Uncertainty principles compared for a cubic potential in three dimensions

A particle in three dimensions has H = −∇² + V with V = r³ + r²/4 + 4r (ħ²/2m = 1). E₀ is its lowest energy with angular momentum ℓ = 2. Find which inequalities for the kinetic energy T bound E₀, and how well.

Bounds are rounded outwards (lower ones down, upper ones up). Gaps and percentages come from the rounded numbers as printed.

Writing ψ = r²Yf(r), with Y a spherical harmonic, makes f a radial function in 7 dimensions, with ∇²f = f″ + 6f′/r and weight r⁶.

The radial field r^q has divergence (q + 6)r^(q − 1), so Cauchy–Schwarz gives 4T⟨r^(2q)⟩ ≥ (q + 6)²⟨r^(q − 1)⟩². The power means ⟨r^k⟩^(1/k) grow with k.

Hardy, q = −1. T ≥ (25/4)⟨1/r²⟩, so H ≥ U = r³ + r²/4 + 4r + 25/(4r²), and
  r²(U − 89/8) = r⁵ + r⁴/4 + 4r³ − 89r²/8 + 25/4 = r(r − 7/6)²(r² + 31r/12 + 26/3) + (2411/432)(r − 2548/2411)² + 4349/260388 ≥ 0
gives E₀ ≥ 89/8 = 11.125.

Coulomb, q = 0. With s = 1/⟨1/r⟩, T ≥ 9/s², while ⟨r³⟩ ≥ s³, ⟨r²⟩ ≥ s² and ⟨r⟩ ≥ s. So ⟨H⟩ ≥ F = s³ + s²/4 + 4s + 9/s², and
  s²(F − 13) = s⁵ + s⁴/4 + 4s³ − 13s² + 9 = (s − 5/4)²(s³ + 1712s²/625 + 1152s/125 + 144/25) + 27s⁴/2500 + 139s³/2000 ≥ 0
gives E₀ ≥ 13.

Intermediate, q = 1/2. With s = ⟨r⟩, ⟨1/√r⟩² ≥ 1/s and T ≥ 169/(16s²), while ⟨r³⟩ ≥ s³, ⟨r²⟩ ≥ s² and ⟨r⟩ = s. So ⟨H⟩ ≥ F = s³ + s²/4 + 4s + 169/(16s²), and
  s²(F − 14) = s⁵ + s⁴/4 + 4s³ − 14s² + 169/16 = s(s − 4/3)²(s² + 35s/12 + 10) + (202/27)(s − 120/101)² + 7/4848 ≥ 0
gives E₀ ≥ 14.

Heisenberg, q = 1. With s = √⟨r²⟩, T ≥ 49/(4s²). But ⟨r⟩ ≤ s points the wrong way for 4r, so the minimum of s³ + s²/4 + 4s + 49/(4s²), about 15.04, is not shown to be a bound.

Upper bound. The mean energy of any trial state is at least E₀. The state f = e^(−a²r²/2) has ⟨rⁿ⁺²⟩/⟨rⁿ⟩ = (n + 7)/(2a²) and ⟨r⟩ = 16/(5√π·a), and kinetic energy 7a²/2. So ⟨H⟩ = 7a²/2 + 64/(5√π·a³) + 7/(8a²) + 64/(5√π·a), which has a minimum near a = 1.41, and a = 7/5 gives E₀ ≤ 343/50 + 1600/(343√π) + 25/56 + 64/(7√π) < 15.0966.

So 14.0000 ≤ E₀ ≤ 15.0966, a gap of 7.3% of the height above the bottom of the well. Numerically (uncertified) E₀ ≈ 15.09513. On the same scale the lower bounds 11.1250, 13.0000 and 14.0000 miss it by 26%, 14% and 7.3%, and the upper by 0.0097%.